Two spin-½ fermions in a double well, in one dimension

Two spin-½ fermions (ħ = m = 1) move in the continuum on the whole line, in the potential v(x) = −2.5 exp(−(x + 1.25)²/0.5625) − 2 exp(−(x − 1.25)²/0.5625). They have the softened dipolar repulsion w(r) = 2/(r² + 1)^(3/2). E is the lowest singlet, and E′ the lowest triplet.

Bounds, including those on v, orbital energies and Onsager's cost, are rounded outwards (lower ones down, upper ones up). Gaps come from the printed numbers.

Cutting the line at ±7 with Neumann conditions can only lower E, and v ≥ −0.001 outside. With one or two particles out there, their repulsion dropped and the rest bounded as below, the energy is at least −1.367 − 0.001 = −1.368 or −2 × 0.001 = −0.002. So a lower bound for |x| < 7 holds on the whole line, up to −1.368.

Inside the cuts, orbitals 1 to 5 have energies of at least −1.367, −0.973, 0.007, 0.041, 0.158. Dropping w gives E ≥ −2 × 1.367 = −2.734.

Onsager: w is positive definite, so the two particles with countercharges 0.8 and 0.6 at −1.25 and 1.25 have energy ≥ 0, self-terms included. In place of their repulsion, v gains 0.8w(|x + 1.25|) + 0.6w(|x − 1.25|), at a cost of ½(2 + 0.8² + 0.6²)w(0) + 0.48w(2.5) ≤ 3.050. The new levels inside the cuts give E ≥ −2 × 0.178 − 3.050 = −3.406, worse than dropping w.

A preliminary trial state gives E ≤ −2.21. Bazley's inequality w ≥ P[P(w + c)⁻¹P]⁻¹P − c holds for any projection P and shift c > 0. If P keeps the orbital products with energy under the cutoff −2.21 + c, all others stay at or above −2.21, and a finite matrix gives the bound. For the orbitals (1,1) alone, ⟨w⟩ ≈ 1.170 would become 1/0.6235 − 0.7 ≈ 0.904 at c = 0.7. The cutoff −1.51 keeps (1,1), (1,2) and (2,2), where 1/(w + 0.7) ≈ [[0.624, −0.182, −0.083], [−0.182, 1.029, 0.195], [−0.083, 0.195, 0.670]]. From unrounded entries and orbital energies, H becomes [[−1.731, 0.277, 0.130], [0.277, −1.965, −0.279], [0.130, −0.279, −1.056]], which gives −2.228. The best trial state's main configurations in the first eight orbitals have these uncertified weights.
orbitals | energy | in that matrix's lowest state | in the best trial state (hard-wall orbitals)
(1,2) | −1.367 − 0.973 = −2.340 | 0.6655 | 0.6661
(1,1) | −2 × 1.367 = −2.734 | 0.2709 | 0.2552
(2,2) | −2 × 0.973 = −1.946 | 0.0636 | 0.0643
(1,3) | −1.367 + 0.007 = −1.360 | left out | 0.0087
(1,5) | −1.367 + 0.158 = −1.209 | left out | 0.0028
(2,3) | −0.973 + 0.007 = −0.966 | left out | 0.0012
(2,5) | −0.973 + 0.158 = −0.815 | left out | 0.0006
all others | – | under 0.0005 | 0.0011

Rayleigh–Ritz with walls at ±7 gives upper bounds, and gaps are relative to w's effect, 0.516.
c | cutoff | Neumann states | lower | upper | gap | time
0.7 | −1.51 | 3 | −2.228 | −2.187 | 7.9% | 60 ms
1.5 | −0.71 | 11 | −2.2194 | −2.2126 | 1.3% | 60 ms
3 | 0.79 | 33 | −2.21772 | −2.21679 | 0.18% | 60 ms
10 | 7.79 | 153 | −2.217519 | −2.217504 | 0.0029% | 80 ms
So −2.217519 ≤ E ≤ −2.217504. The trial state has ⟨w⟩ ≈ 0.179 and largest natural occupations 1.359, 0.639, 0.002, under 0.001, with 1.03 and 0.97 particles nearest to x = −1.25 and 1.25.

The same method encloses the other state.
state | bound without w (inside the cuts) | main orbitals and weight | lower | upper | minus E
lowest triplet | −2.340 | (1,2), 99% | −2.1913242 | −2.1913197 | [0.0261798, 0.0261993]

Other repulsions give:
w | E | E′ − E
0.2/(r² + 1)^(3/2) | [−2.62093, −2.62091] | [0.29764, 0.29767]
0.5/(r² + 1)^(3/2) | [−2.47870, −2.47869] | [0.17902, 0.17905]
1/(r² + 1)^(3/2) | [−2.33837, −2.33835] | [0.07645, 0.07649]
3/(r² + 1)^(3/2) | [−2.13882, −2.13880] | [0.01269, 0.01272]